Three Coulomb attractions of strengths 1, 3 and 2 between masses 1, 2 and 12

In the 3D continuum (ħ = 1), three particles with masses 1, 2 and 12 have
H = p₁²/2 + p₂²/4 + p₃²/24 − 1/r₁₂ − 3/r₁₃ − 2/r₂₃.
E is the bottom of the spectrum at zero total momentum.

Final and intermediate bounds are rounded outwards (lower ones down, upper ones up), with their coefficients rounded in the safe direction and the minima after the result to the nearest. Gaps come from the printed bounds.

1. Pairs. If the momentum k is conjugate to a separation r, then ak² − g/r is a hydrogen atom, so at least −g²/(4a). A sum of such terms is at least the sum of their minima. If each particle splits its kinetic energy equally among its pairs, they get a = 3/8, 13/48, 7/48, and E ≥ −(1/(3/8) + 9/(13/48) + 4/(7/48))/4 = −4322/273 ≥ −15.832.

2. Pairs at zero total momentum. Each of these momenta is conjugate to its pair's separation, and is squared using p₁ + p₂ + p₃ = 0:
k₁₂ = 0.6p₁ − 0.4p₂, k₁₂² = 0.6p₁² + 0.4p₂² − 0.24p₃²
k₁₃ = 0.9p₁ − p₃/10, k₁₃² = 0.9p₁² − 0.09p₂² + p₃²/10
k₂₃ = 5p₂/6 − p₃/6, k₂₃² = −5p₁²/36 + 5p₂²/6 + p₃²/6
The kinetic energy is at least 0.197k₁₂² + 0.463k₁₃² + 0.255k₂₃², term by term:
p₁²: 0.6·0.197 + 0.9·0.463 − (5/36)·0.255 ≤ 1/2
p₂²: 0.4·0.197 − 0.09·0.463 + (5/6)·0.255 ≤ 1/4
p₃²: −0.24·0.197 + 0.1·0.463 + (1/6)·0.255 ≤ 1/24
So E ≥ −(1/0.197 + 9/0.463 + 4/0.255)/4 ≥ −10.051.

3. Local energy. The positive ψ = exp(−2r₁₂/3 − 36r₁₃/13 − 24r₂₃/7) cancels every 1/r, and by Barta's inequality E is at least the least value of
Hψ/ψ = −1/3 − 54/13 − 24/7 − (24/13)·cos θ₁ − (8/7)·cos θ₂ − (72/91)·cos θ₃,
where θᵢ is the triangle's angle at i. With unit vectors eᵢ along the opposite sides, taken round the triangle, Σ wᵢ cos θᵢ = w₁w₂w₃(Σ 1/wᵢ² − |Σ eᵢ/wᵢ|²)/2. Dropping the square leaves ((24/13)·(8/7)/(72/91) + (24/13)·(72/91)/(8/7) + (8/7)·(72/91)/(24/13))/2 = 55084/24843. So E ≥ −10.134.

4. A trial state. Any state's mean energy bounds E from above. Put r₁₂ = x + y, r₁₃ = x + z, r₂₃ = y + z, with volume r₁₂r₁₃r₂₃ dx dy dz. For the weight exp(−αx − βy − γz), let Π = αβγ. In units of 1/Π³, the overlap (the integral of 1) is 2(α + β + γ)(αβ + αγ + βγ) − 4Π, and the integral of 1/r₁₂ is 2α²β² + (α + β + γ)Π. By parts, ψ = e^(−F) has ⟨p²⟩ = ⟨∇²F⟩/2. Take ψ = exp(−r₁₂/2 − 2r₁₃ − 5r₂₃/2).
ψ² has (α, β, γ) = (5, 6, 9), Π = 270 and overlap 2·20·129 − 4·270 = 4080. 1/r₁₂ gives 2·30² + 5400 = 7200, 1/r₁₃ gives 2·45² + 5400 = 9450 and 1/r₂₃ gives 2·54² + 5400 = 11232.
Then p₁² gives (1/2)·7200 + 2·9450 = 22500, p₂² gives (1/2)·7200 + (5/2)·11232 = 31680 and p₃² gives 2·9450 + (5/2)·11232 = 46980. The kinetic energy is (1/2)·22500 + (1/4)·31680 + (1/24)·46980 = 42255/2 and the net attraction is 7200 + 3·9450 + 2·11232 = 58014.
Multiplying the exponents by λ gives ⟨H⟩ ≤ 5.1784λ² − 14.219λ. At λ ≈ 1.373, E ≤ −14.219²/(4·5.1784) ≤ −9.760.

Result: −10.051 ≤ E ≤ −9.760. Relative to the trial state's total binding, 9.760, the gaps are 62.2% (equal shares), 3.0% (tuned shares) and 3.8% (local energy). A large basis gives −9.773 (uncertified), 0.278 above the lower bound and 0.013 below the upper.

Since ⟨k²⟩ ≥ ⟨1/r⟩², step 2 also shows that the true ground state has Σ a(⟨1/r⟩ − g/(2a))² ≤ 10.051 − 9.760 = 0.291. Hence
⟨1/r₁₂⟩ lies within √(0.291/0.197) of 1/(2·0.197), so between 1.32 and 3.76; the trial state has 2.42.
⟨1/r₁₃⟩ lies within √(0.291/0.463) of 3/(2·0.463), so between 2.44 and 4.04; the trial state has 3.18.
⟨1/r₂₃⟩ lies within √(0.291/0.255) of 2/(2·0.255), so between 2.85 and 4.99; the trial state has 3.78.

Second case. Three particles with masses 1, 2 and 12 have
H = p₁²/2 + p₂²/4 + p₃²/24 − 1/r₁₂ − 3/r₁₃ − 4/r₂₃.

1. Pairs. If each particle splits its kinetic energy equally among its pairs, they get a = 3/8, 13/48, 7/48, and E ≥ −(1/(3/8) + 9/(13/48) + 16/(7/48))/4 = −9938/273 ≥ −36.41.

2. Pairs at zero total momentum.
k₁₂ = 0.8p₁ − p₂/5, k₁₂² = 0.8p₁² + p₂²/5 − 0.16p₃²
k₁₃ = 0.96p₁ − p₃/25, k₁₃² = 0.96p₁² − 0.0384p₂² + p₃²/25
k₂₃ = 5p₂/6 − p₃/6, k₂₃² = −5p₁²/36 + 5p₂²/6 + p₃²/6
The kinetic energy is at least 0.146k₁₂² + 0.438k₁₃² + 0.285k₂₃², term by term:
p₁²: 0.8·0.146 + 0.96·0.438 − (5/36)·0.285 ≤ 1/2
p₂²: 0.2·0.146 − 0.0384·0.438 + (5/6)·0.285 ≤ 1/4
p₃²: −0.16·0.146 + 0.04·0.438 + (1/6)·0.285 ≤ 1/24
So E ≥ −(1/0.146 + 9/0.438 + 16/0.285)/4 ≥ −20.89.

3. Local energy. The positive ψ = exp(−2r₁₂/3 − 36r₁₃/13 − 48r₂₃/7) cancels every 1/r, and by Barta's inequality E is at least the least value of
Hψ/ψ = −1/3 − 54/13 − 96/7 − (24/13)·cos θ₁ − (16/7)·cos θ₂ − (144/91)·cos θ₃,
where θᵢ is the triangle's angle at i. Dropping the square leaves ((16/7)·(24/13)/(144/91) + (16/7)·(144/91)/(24/13) + (24/13)·(144/91)/(16/7))/2 = 73336/24843. So E ≥ −21.16.

4. A trial state. Take ψ = exp(−r₁₂/2 − 2r₁₃ − 5r₂₃).
ψ² has (α, β, γ) = (5, 11, 14), Π = 770 and overlap 2·30·279 − 4·770 = 13660. 1/r₁₂ gives 2·55² + 23100 = 29150, 1/r₁₃ gives 2·70² + 23100 = 32900 and 1/r₂₃ gives 2·154² + 23100 = 70532.
Then p₁² gives (1/2)·29150 + 2·32900 = 80375, p₂² gives (1/2)·29150 + 5·70532 = 367235 and p₃² gives 2·32900 + 5·70532 = 418460. The kinetic energy is (1/2)·80375 + (1/4)·367235 + (1/24)·418460 = 1793185/12 and the net attraction is 29150 + 3·32900 + 4·70532 = 409978.
Multiplying the exponents by λ gives ⟨H⟩ ≤ 10.940λ² − 30.013λ. At λ ≈ 1.372, E ≤ −30.013²/(4·10.940) ≤ −20.58.

Result: −20.89 ≤ E ≤ −20.58. Relative to the trial state's total binding, 20.58, the gaps are 76.9% (equal shares), 1.5% (tuned shares) and 2.8% (local energy). A large basis gives −20.60 (uncertified).

In the trial state at λ = 1.372, ⟨p₁²⟩ ≈ 11.076, ⟨p₂²⟩ ≈ 50.606 and ⟨p₃²⟩ ≈ 57.665. The pair terms of step 2 then average:
12: 0.146·9.7556 − 2.9278 ≈ −1.50, against the minimum −1.71
13: 0.438·10.996 − 3·3.3045 ≈ −5.10, against the minimum −5.14
23: 0.285·50.244 − 4·7.0842 ≈ −14.02, against the minimum −14.04

Third case. Three particles with masses 1, 2 and 12 have
H = p₁²/2 + p₂²/4 + p₃²/24 − 1/r₁₂ − 4/r₁₃ − 2/r₂₃.

1. Pairs. If each particle splits its kinetic energy equally among its pairs, they get a = 3/8, 13/48, 7/48, and E ≥ −(1/(3/8) + 16/(13/48) + 4/(7/48))/4 = −6086/273 ≥ −22.30.

2. Pairs at zero total momentum.
k₁₂ = p₁/2 − p₂/2, k₁₂² = p₁²/2 + p₂²/2 − p₃²/4
k₁₃ = 0.9p₁ − p₃/10, k₁₃² = 0.9p₁² − 0.09p₂² + p₃²/10
k₂₃ = 7p₂/8 − p₃/8, k₂₃² = −7p₁²/64 + 7p₂²/8 + p₃²/8
The kinetic energy is at least 0.157k₁₂² + 0.498k₁₃² + 0.247k₂₃², term by term:
p₁²: (1/2)·0.157 + 0.9·0.498 − (7/64)·0.247 ≤ 1/2
p₂²: (1/2)·0.157 − 0.09·0.498 + (7/8)·0.247 ≤ 1/4
p₃²: −(1/4)·0.157 + 0.1·0.498 + (1/8)·0.247 ≤ 1/24
So E ≥ −(1/0.157 + 16/0.498 + 4/0.247)/4 ≥ −13.68.

3. Local energy. The positive ψ = exp(−2r₁₂/3 − 48r₁₃/13 − 24r₂₃/7) cancels every 1/r, and by Barta's inequality E is at least the least value of
Hψ/ψ = −1/3 − 96/13 − 24/7 − (32/13)·cos θ₁ − (8/7)·cos θ₂ − (96/91)·cos θ₃,
where θᵢ is the triangle's angle at i. Dropping the square leaves ((32/13)·(8/7)/(96/91) + (32/13)·(96/91)/(8/7) + (8/7)·(96/91)/(32/13))/2 = 67432/24843. So E ≥ −13.87.

4. A trial state. Take ψ = exp(−r₁₂/2 − 5r₁₃/2 − 5r₂₃/2).
ψ² has (α, β, γ) = (6, 6, 10), Π = 360 and overlap 2·22·156 − 4·360 = 5424. 1/r₁₂ gives 2·36² + 7920 = 10512, 1/r₁₃ gives 2·60² + 7920 = 15120 and 1/r₂₃ gives 2·60² + 7920 = 15120.
Then p₁² gives (1/2)·10512 + (5/2)·15120 = 43056, p₂² gives (1/2)·10512 + (5/2)·15120 = 43056 and p₃² gives (5/2)·15120 + (5/2)·15120 = 75600. The kinetic energy is (1/2)·43056 + (1/4)·43056 + (1/24)·75600 = 35442 and the net attraction is 10512 + 4·15120 + 2·15120 = 101232.
Multiplying the exponents by λ gives ⟨H⟩ ≤ 6.5343λ² − 18.663λ. At λ ≈ 1.428, E ≤ −18.663²/(4·6.5343) ≤ −13.32.

Result: −13.68 ≤ E ≤ −13.32. Relative to the trial state's total binding, 13.32, the gaps are 67.4% (equal shares), 2.7% (tuned shares) and 4.1% (local energy). A large basis gives −13.34 (uncertified).

Since ⟨k²⟩ ≥ ⟨1/r⟩², step 2 also shows that the true ground state has Σ a(⟨1/r⟩ − g/(2a))² ≤ 13.68 − 13.32 = 0.36. Hence
⟨1/r₁₂⟩ lies within √(0.36/0.157) of 1/(2·0.157), so between 1.67 and 4.70; the trial state has 2.77.
⟨1/r₁₃⟩ lies within √(0.36/0.498) of 4/(2·0.498), so between 3.16 and 4.87; the trial state has 3.98.
⟨1/r₂₃⟩ lies within √(0.36/0.247) of 2/(2·0.247), so between 2.84 and 5.26; the trial state has 3.98.